Gap of an XYZ ferromagnet at its factorizing field on the ruby lattice 3.4.6.4

Spins ½ sit on the ruby lattice 3.4.6.4 (each site has 2 hexagon bonds and 2 triangle bonds). H sums a term h over the bonds: P + (1/2)Q on hexagon bonds and P + Q on triangle bonds, where P projects on 2|↑↑⟩ − 3|↓↓⟩ and Q on the singlet. Bound the least nonzero level Δ in the limit of large tori.

All bounds are rounded outwards (lower ones down, upper ones up). The percentage width comes from the printed bounds.

In Pauli matrices, h = 3/8 − (37/104)XX′ + (11/104)YY′ + (1/8)ZZ′ − (5/52)(Z + Z′) on hexagon bonds and h = 1/2 − (25/52)XX′ − (1/52)YY′ − (5/52)(Z + Z′) on triangle bonds. The two uniform products of |↑⟩ ± (√6/3)|↓⟩ have zero energy, and overlap by 1/5 per site.

Upper bounds. Call one ground state's spin 0 and the orthogonal spin 1. Then h on hexagon bonds gives 01 the energy 37/52 and 11 the energy 1/13, with amplitude 11/52 for 01 ↔ 10 and −√6/13 for 01 ↔ 11; h on triangle bonds gives 01 the energy 25/26 and 11 the energy 1/13, with amplitude −1/26 for 01 ↔ 10 and −√6/13 for 01 ↔ 11. Waves of a few flips become orthogonal to both ground states on large tori. One flip spread evenly over all sites costs 2 × 12/13 + 2 × 12/13 = 48/13. The normalized uniform waves of one flip, two on hexagon bonds and two on triangle bonds have the matrix [[48/13,−2√6/13,−2√6/13], [−2√6/13,139/26,0], [−2√6/13,0,62/13]], whose lowest level gives Δ ≤ 3.51. The best one-flip Bloch wave found gives Δ ≤ 2.85. Bloch waves of all configurations within 1, 2 moves of one flip (18, 74 per cell, 0.05 s) give 2.78, 2.77, and 94.7% of the best one's weight is on single flips. Allowing up to 4 moves gains nothing in the first 3 digits.

Lower bounds come from H² ≥ γH. In H², products of disjoint bonds are ≥ 0, and adjacent ones obey {h,h′} ≥ −c(h + h′), with c set by the worse parity sector of three spins:
hexagon then hexagon, on ↓↑↑, ↑↓↑, ↑↑↓, ↓↓↓: h + h′ = [[29,−13,0,−24], [−13,26,−13,0], [0,−13,29,−24], [−24,0,−24,72]]/52, {h,h′} = [[416,−377,745,−1176], [−377,338,−377,624], [745,−377,416,−1176], [−1176,624,−1176,2592]]/2704, c = 0.2182 ≤ 0.219
hexagon then triangle, on ↑↑↑, ↓↓↑, ↓↑↓, ↑↓↓: h + h′ = [[32,−24,0,−24], [−24,62,−26,0], [0,−26,39,−13], [−24,0,−13,49]]/52, {h,h′} = [[256,−504,468,−348], [−504,936,−637,457], [468,−637,338,−403], [−348,457,−403,468]]/1352, c = 0.1969 ≤ 0.197
triangle then triangle, on ↑↑↑, ↓↓↑, ↓↑↓, ↑↓↓: h + h′ = [[16,−12,0,−12], [−12,31,−13,0], [0,−13,26,−13], [−12,0,−13,31]]/26, {h,h′} = [[128,−252,312,−252], [−252,468,−403,313], [312,−403,338,−403], [−252,313,−403,468]]/676, c = 5/26
Also (1/2)h ≤ h² ≤ h on hexagon bonds and h² = h on triangle bonds. So the weakest bonds, the hexagon ones, are left with γ = 1/2 − 4 × 0.197 − 2 × 0.219 ≈ −0.73, which proves nothing.

Knabe's argument squares the star of bonds at each site, which counts each adjacent pair once and each h² twice. The star of 4 has gap ≥ 0.659. Then each bond is left with γ = 0.659 + 0.659 − 1, and Δ ≥ 0.318.
The triangles of bonds have gap 21/13. Square each instead, correct the count of h², and pay c for the adjacent pairs left over. Then the weakest bonds, the hexagon ones, are left with γ = 1/2 − 4 × 0.197 − 2 × 0.219 ≈ −0.73, which proves nothing.

A semidefinite program instead splits H² − γH, sharing out its nearby products and each P and Q among clusters so that every cluster's operator is ≥ 0:
clusters added | shapes so far | unknown weights | Δ ≥ | seconds
three connected sites | 4 | 12 | fails (≈ −0.077) | 0.02
a site with its neighbours and all their mutual bonds | 5 | 24 | 0.563 | 0.08
loops of 3, 4 and 6 sites | 7 | 36 | 1.41 | 0.1
all connected sets of 4 | 16 | 113 | 1.41 | 0.3
all connected sets of 5 | 42 | 484 | 1.53 | 1
Without the products of disjoint bonds, the last row would give 0.560.

So 1.53 ≤ Δ ≤ 2.77, a width of 45% of the upper bound.